Quantum bond vibrations in a C₁₈H₁₂ skeleton with one four-membered ring, one six-membered ring and two seven-membered rings

In a Su–Schrieffer–Heeger model without Coulomb terms, 18 π electrons in all, each of spin ½, move on 18 carbon atoms, bonded along 1–2–3–4–5–6–7–8–9–10–11–12–13–1, 4–11, 5–8, 6–18–17–16–15–14–7. The one-electron matrix h has −t on each of the 21 bonds, and each t is the coordinate of its own untruncated oscillator, with the potential (t − 1)²/κ and the quantum ω. In units of an unstrained bond's hopping, κ = 1 and ω = 0.2. Enclose the ground energy E, counted from the free oscillators' zero-point energy.

Bounds are rounded outwards (lower ones down, upper ones up), and both terms of a bond's energy are rounded so as to lower it. The tables' gaps come from the printed numbers.

At t = 1, det(x + h) = x(x³ + x² − 2x − 1)(x¹⁴ − x¹³ − 18x¹² + 17x¹¹ + 124x¹⁰ − 108x⁹ − 420x⁸ + 324x⁷ + 745x⁶ − 471x⁵ − 681x⁴ + 302x³ + 288x² − 61x − 40). The occupied Hückel levels are −2.579, −2.095, −1.714, −1.517, −1.388, −1.247, −1.026, −0.554, 0, which give −24.240. A Lewis structure that doubles 1–13, 2–3, 4–5, 6–18, 7–8, 9–10, 11–12, 14–15, 16–17, at t = 2, gives E ≤ −9·3 = −27.

At any geometry the electrons' energy is at least −tr|X|, with X = h − μ, and tr|X| ≤ tr(A + XA⁻¹X)/2 for every matrix A > 0. That is quadratic in the t's, so H lies above a set of softened harmonic oscillators. For μ = 0 and a diagonal A, each atom adds −A/2. A bond gains −ct², with c the mean of 1/A on its two atoms, and its ground energy is −c/(1 − κc) + (ω/2)(√(1 − κc) − 1).
A = 2.5, as in McClelland's bound, gives E ≥ −18·1.25 − 21(0.6667 + 0.0226) = −36.9753. Better, take A = 2.4 on the twelve atoms with two bonds and 2.8 on the six atoms with three bonds:
nine bonds of type 2–2: c = 5/12, 1 − κc = 7/12, energy −0.7143 − 0.0237
six bonds of type 2–3: c = 65/168, 1 − κc = 103/168, energy −0.6311 − 0.0217
six bonds of type 3–3: c = 5/14, 1 − κc = 9/14, energy −0.5556 − 0.0199
So E ≥ −(12·2.4 + 6·2.8)/2 − 9·0.738 − 6·0.6528 − 6·0.5755 = −36.8118.

From above, relaxing the bonds to t = 1 + κp, with p the bond order, moves the levels to −3.91, −3.30, −2.78, −2.46, −2.26, −2.02, −1.69, −0.85, −0.10, at an elastic cost of 7.277. From the unrounded levels, that determinant gives E ≤ −31.454, and mixing in states with one phonon and one electron–hole pair gives E ≤ −31.646 (30 ms). The unrounded levels' HOMO–LUMO gap goes from 0.388 to 0.713. The tables give upper minus lower bound relative to the upper bound's gain over Hückel, here 7.406. The choice A = |X|, with μ at the Fermi level, makes the inequality exact at one geometry. At the relaxed one its diagonal is 2.02, 2.14, 2.01, 2.38, 2.25, 2.24, 2.20, 2.28, 2.15, 2.09, 2.40, 1.98, 2.14, 2.12, 2.05, 2.12, 2.06, 2.11. The first two rows are worked above, and the last bound is a separate certificate with a full matrix A.
A | E ≥ | gap
a number | −36.9753 | 72%
by number of bonds | −36.8118 | 70%
|X| with every t ≈ 1.58 | no bound: the oscillators are unstable | undefined
|X| at the relaxed geometry | no bound: the oscillators are unstable | undefined
optimized (20 ms) | −32.510 | 12%

The optimized A leaves frequencies of 0.30 to 0.81 times ω. Against the determinant it loses 1.056, 17% of that in the potential's minimum and 83% in zero-point energy, while the phonon admixture gains 0.192. Uncertified:
bonds | Hückel p | relaxed t | mean t in the lower bound
1–2 | 0.62 | 1.56 | 1.59
1–13 | 0.63 | 1.69 | 1.60
2–3 | 0.68 | 1.74 | 1.68
3–4 | 0.54 | 1.50 | 1.50
4–5 | 0.57 | 1.62 | 1.57
4–11 | 0.47 | 1.45 | 1.46
5–6 | 0.50 | 1.47 | 1.41
5–8 | 0.40 | 1.38 | 1.45
6–7 | 0.33 | 1.23 | 1.34
6–18 | 0.65 | 1.73 | 1.65
7–8 | 0.48 | 1.56 | 1.40
7–14 | 0.66 | 1.64 | 1.66
8–9 | 0.62 | 1.56 | 1.60
9–10 | 0.68 | 1.74 | 1.67
10–11 | 0.57 | 1.51 | 1.56
11–12 | 0.55 | 1.61 | 1.51
12–13 | 0.67 | 1.62 | 1.67
14–15 | 0.62 | 1.66 | 1.59
15–16 | 0.65 | 1.59 | 1.63
16–17 | 0.64 | 1.70 | 1.62
17–18 | 0.63 | 1.55 | 1.60

one change | range of relaxed t | E ≥, relaxed A | E ≥, optimized A | E ≤ | gap
ω = 0.03 | as above | unstable | −31.694 | −31.487 | 2.9%
ω = 0.3 | as above | unstable | −32.931 | −31.725 | 16%
ω = 0.5 | as above | unstable | −33.703 | −31.862 | 24%
ω = 1 | as above | unstable | −35.404 | −32.130 | 41%
κ = 0.1 | 1.03 to 1.07 | −25.105 | −25.099 | −24.988 | 15%
κ = 0.2 | 1.06 to 1.14 | −25.964 | −25.943 | −25.734 | 14%
κ = 0.3 | 1.09 to 1.21 | −26.819 | −26.779 | −26.477 | 14%
κ = 1.2 | 1.29 to 1.97 | unstable | −34.138 | −33.132 | 11%
κ = 1.5 | 1.38 to 2.30 | unstable | −36.591 | −35.429 | 10%